Building Bazley's bound for ¹A′, ³A′ and ³A″ in BeLiHe⁷⁺ (isosceles triangle with apex angle 120°, R = 0.8 bohr)

Two electrons move in the continuum around fixed nuclei: Be and Li are each a distance R from He, at an angle of 120°, where R = 0.8. In atomic units Ĥ = h₁ + h₂ + 1/r₁₂, with h = −∇²/2 − 4/r_Be − 2/r_He − 3/r_Li. Energies omit the nuclear repulsion, 6/0.8 + 8/0.8 + 12/1.386 ≈ 26.16. The point group is Cs, with Be at (0.62, 0, 0), He at (−0.12, −0.30, 0) and Li at (−0.75, 0.20, 0). In each of the sectors ¹A′ (totally symmetric), ³A′ and ³A″ (transforming like z), the levels are E₀ ≤ E₁ ≤ …, with each multiplet counted once. Which configurations carry the lower bound on E₀?

Bounds are rounded outwards (lower ones down, upper ones up). Gaps and percentages come from the printed numbers.

The states of h below −1.94 are counted by the eigenvalues above 1 of its Birman–Schwinger kernel. Expanding that in 1950 Sturmians, with a bound on the rest, shows that eigenvalue number 30 is at most 0.983, so there are only 29: 19×a′ + 10×a″. Gaussian orbitals |i⟩ approximate those, and 8×a′ + 4×a″ more, marked °, allow for correlation. Bounds on their residuals prove h ≥ Σ eᵢ|i⟩⟨i| − 1.94(1 − P), where P projects on all 41. These are the main ones used below, with their radius about the centre of charge, their mean inverse distance from each kind of centre (which shows where they sit) and their e:

orbital | √⟨r²⟩ | ⟨1/r_Be⟩ | ⟨1/r_He⟩ | ⟨1/r_Li⟩ | e
1a′ | 0.682 | 3.65 | 1.53 | 0.85 | −12.961
2a′ | 0.789 | 1.28 | 1.70 | 2.54 | −10.310
3a′ | 0.860 | 1.27 | 2.10 | 1.70 | −7.475
1a″ | 1.01 | 1.13 | 1.17 | 0.91 | −6.170
4a′ | 1.0 | 1.23 | 1.11 | 1.13 | −5.894
5a′ | 1.4 | 1.09 | 0.84 | 0.68 | −4.987
2a″ | 1.3 | 0.91 | 0.87 | 0.94 | −4.403
7a′ | 1.7 | 0.79 | 0.76 | 0.85 | −4.190
3a″ | 1.5 | 0.72 | 0.79 | 0.68 | −3.708
4a″ | 2.1 | 0.62 | 0.66 | 0.56 | −3.235
13a′ | 2.3 | 0.60 | 0.54 | 0.55 | −2.702
10a″ | 3.5 | 0.39 | 0.41 | 0.36 | −1.979
22a′° | 1.6 | 1.47 | 1.09 | 1.31 | −1.134
26a′° | 1.7 | 2.09 | 0.99 | 1.55 | −0.560
14a″° | 1.9 | 1.18 | 1.23 | 0.83 | −0.396

Without repulsion a configuration has its bare energy, the sum of its e. A state with an electron outside P is only known to lie above −12.961 − 1.94 = −14.901, a ceiling on every bound from these orbitals. Bazley's projection restores part of the repulsion: by Cauchy–Schwarz, 1/r₁₂ is at least the operator that is (Q r₁₂ Q)⁻¹ on a set Q of configurations and 0 elsewhere, so that replacement lowers every level. A bound is set either by an eigenvalue of the matrix inside Q or by something left outside. Q starts from the lowest configuration. Each later step adds the lowest one outside if that holds the bound down, and otherwise the one that gains most at that step. The first few give a certificate: with their bare energies D on a diagonal and a rounded matrix M ≥ Q r₁₂ Q, completing squares in D + M⁻¹ − x leaves as many negative ones as there are eigenvalues below x. That is done with the exact M⁻¹ and shown rounded, without terms under 0.0005, and rounding M and x can leave it a little below the table's row for the same configurations. The conclusions use each table's last row, and not these short certificates.

¹A′ has 27·28/2 (a′⊗a′) + 14·15/2 (a″⊗a″) = 483 configurations. From above, 256 correlated Gaussians give −23.8615, which leaves 2.0605 to recover from bare (1a′)².

added to Q | its bare energy | bound set by | E₀ ≥ | recovered
(1a′)² | −12.961 − 12.961 = −25.922 | Q's matrix | −24.295 | 79.0%
1a′ 2a′ | −12.961 − 10.310 = −23.271 | Q's matrix | −24.251 | 81.1%
1a′ 5a′ | −12.961 − 4.987 = −17.948 | Q's matrix | −24.217 | 82.7%
(2a′)² | −10.310 − 10.310 = −20.620 | Q's matrix | −24.202 | 83.5%
1a′ 22a′° | −12.961 − 1.134 = −14.095 | Q's matrix | −24.193 | 83.9%
1a′ 26a′° | −12.961 − 0.560 = −13.521 | Q's matrix | −24.182 | 84.4%
1a′ 13a′ | −12.961 − 2.702 = −15.663 | Q's matrix | −24.170 | 85.0%
all 483 |  | Q's matrix | −24.016 | 92.5%

For the first three, with x = −24.219:

rows of M | rows of M⁻¹, to four decimals | diagonal of D + M⁻¹ − x
0.615  −0.183  −0.136 | 1.7548  0.3036  0.1738 | 0.0518
−0.183  1.044  0.024 | 0.3036  1.0108  0.0128 | 1.9588
−0.136  0.024  1.331 | 0.1738  0.0128  0.7688 | 7.0398

The quadratic form is about 7.040(v₃ + 0.025v₁ + 0.002v₂)² + 1.959(v₂ + 0.155v₁)² + 0.0005v₁². Outside Q nothing is below (2a′)² at −20.620, so E₀ ≥ −24.219, against the table's −24.217.

³A′ has 27·26/2 (a′⊗a′) + 14·13/2 (a″⊗a″) = 442 configurations. From above, 256 correlated Gaussians give −22.3415, which leaves 0.9295 to recover from bare 1a′ 2a′.

added to Q | its bare energy | bound set by | E₀ ≥ | recovered
1a′ 2a′ | −12.961 − 10.310 = −23.271 | Q's matrix | −22.456 | 87.7%
1a′ 3a′ | −12.961 − 7.475 = −20.436 | Q's matrix | −22.444 | 89.0%
2a′ 3a′ | −10.310 − 7.475 = −17.785 | Q's matrix | −22.434 | 90.0%
2a′ 4a′ | −10.310 − 5.894 = −16.204 | Q's matrix | −22.425 | 91.0%
1a′ 4a′ | −12.961 − 5.894 = −18.855 | Q's matrix | −22.418 | 91.8%
1a′ 7a′ | −12.961 − 4.190 = −17.151 | Q's matrix | −22.415 | 92.1%
2a′ 5a′ | −10.310 − 4.987 = −15.297 | Q's matrix | −22.412 | 92.4%
all 442 |  | Q's matrix | −22.381 | 95.8%

For the first three, with x = −22.435:

rows of M | rows of M⁻¹, to four decimals | diagonal of D + M⁻¹ − x
1.227  −0.173  −0.147 | 0.8446  0.1240  0.1012 | 0.0086
−0.173  1.129  0.060 | 0.1240  0.9064  −0.0314 | 2.9054
−0.147  0.060  1.153 | 0.1012  −0.0314  0.8818 | 5.5318

The quadratic form is about 5.532(v₃ + 0.018v₁ − 0.006v₂)² + 2.905(v₂ + 0.043v₁)² + 0.0014v₁². Outside Q nothing is below 1a′ 4a′ at −18.855, so E₀ ≥ −22.435, against the table's −22.434.

³A″ has 27·14 (a′⊗a″) = 378 configurations. From above, 256 correlated Gaussians give −18.1342, which leaves 0.9968 to recover from bare 1a′ 1a″.

added to Q | its bare energy | bound set by | E₀ ≥ | recovered
1a′ 1a″ | −12.961 − 6.170 = −19.131 | Q's matrix | −18.257 | 87.7%
1a′ 4a″ | −12.961 − 3.235 = −16.196 | Q's matrix | −18.239 | 89.5%
1a′ 2a″ | −12.961 − 4.403 = −17.364 | Q's matrix | −18.230 | 90.4%
1a″ 5a′ | −6.170 − 4.987 = −11.157 | Q's matrix | −18.221 | 91.3%
2a′ 2a″ | −10.310 − 4.403 = −14.713 | Q's matrix | −18.215 | 91.9%
1a′ 14a″° | −12.961 − 0.396 = −13.357 | Q's matrix | −18.209 | 92.5%
1a′ 10a″ | −12.961 − 1.979 = −14.940 | Q's matrix | −18.201 | 93.3%
all 378 |  | Q's matrix | −18.160 | 97.4%

For the first three, with x = −18.231:

rows of M | rows of M⁻¹, to four decimals | diagonal of D + M⁻¹ − x
1.144  −0.239  −0.184 | 0.9131  0.1025  0.1094 | 0.0131
−0.239  2.016  0.106 | 0.1025  0.5095  −0.0245 | 2.5445
−0.184  0.106  1.437 | 0.1094  −0.0245  0.7117 | 1.5787

The quadratic form is about 2.544(v₂ + 0.040v₁ − 0.010v₃)² + 1.578(v₃ + 0.070v₁)² + 0.0013v₁². Outside Q nothing is below 1a′ 3a″ at −16.669, so E₀ ≥ −18.231, against the table's −18.230.

Taking out of the full Q every configuration with an orbital of one symmetry lowers the bounds by:

orbitals | ¹A′ | ³A′ | ³A″
a′ | 1.906 (to bare (1a′)²) | 0.890 (to bare 1a′ 2a′) | 0.971 (to bare 1a′ 1a″)
a″ | 0.023 | 0.003 | 0.971 (to bare 1a′ 1a″)

The full bounds took 23 s. In the vector that attains each (uncertified), the slack comes from the projected repulsion and from replacing h by e. Those two parts reach from the unrounded bound up to that vector's own true energy, and so need not add up to the gap to the Gaussians' upper bound. That gap is also given relative to the ionization energy (the ion's ground energy, from a separate trial function, less this level's upper bound: −12.948 + 23.861 = 10.913 for ¹A′, −12.948 + 22.341 = 9.393 for ³A′, −12.948 + 18.134 = 5.186 for ³A″).

sector | leading weights | true − projected repulsion | ⟨h₁ + h₂⟩ − bare | gap
¹A′ | (1a′)² 0.954, 1a′ 2a′ 0.039, (2a′)² 0.0019 | 1.8864 − 1.7499 = 0.1365 | 0.0349 | 0.1545 (1.4%)
³A′ | 1a′ 2a′ 0.995, 1a′ 3a′ 0.0024, 1a′ 4a′ 0.00051 | 0.8783 − 0.8727 = 0.0056 | 0.0363 | 0.0395 (0.42%)
³A″ | 1a′ 1a″ 0.986, 1a′ 2a″ 0.0078, 1a′ 4a″ 0.0035 | 0.9467 − 0.9349 = 0.0118 | 0.0167 | 0.0258 (0.50%)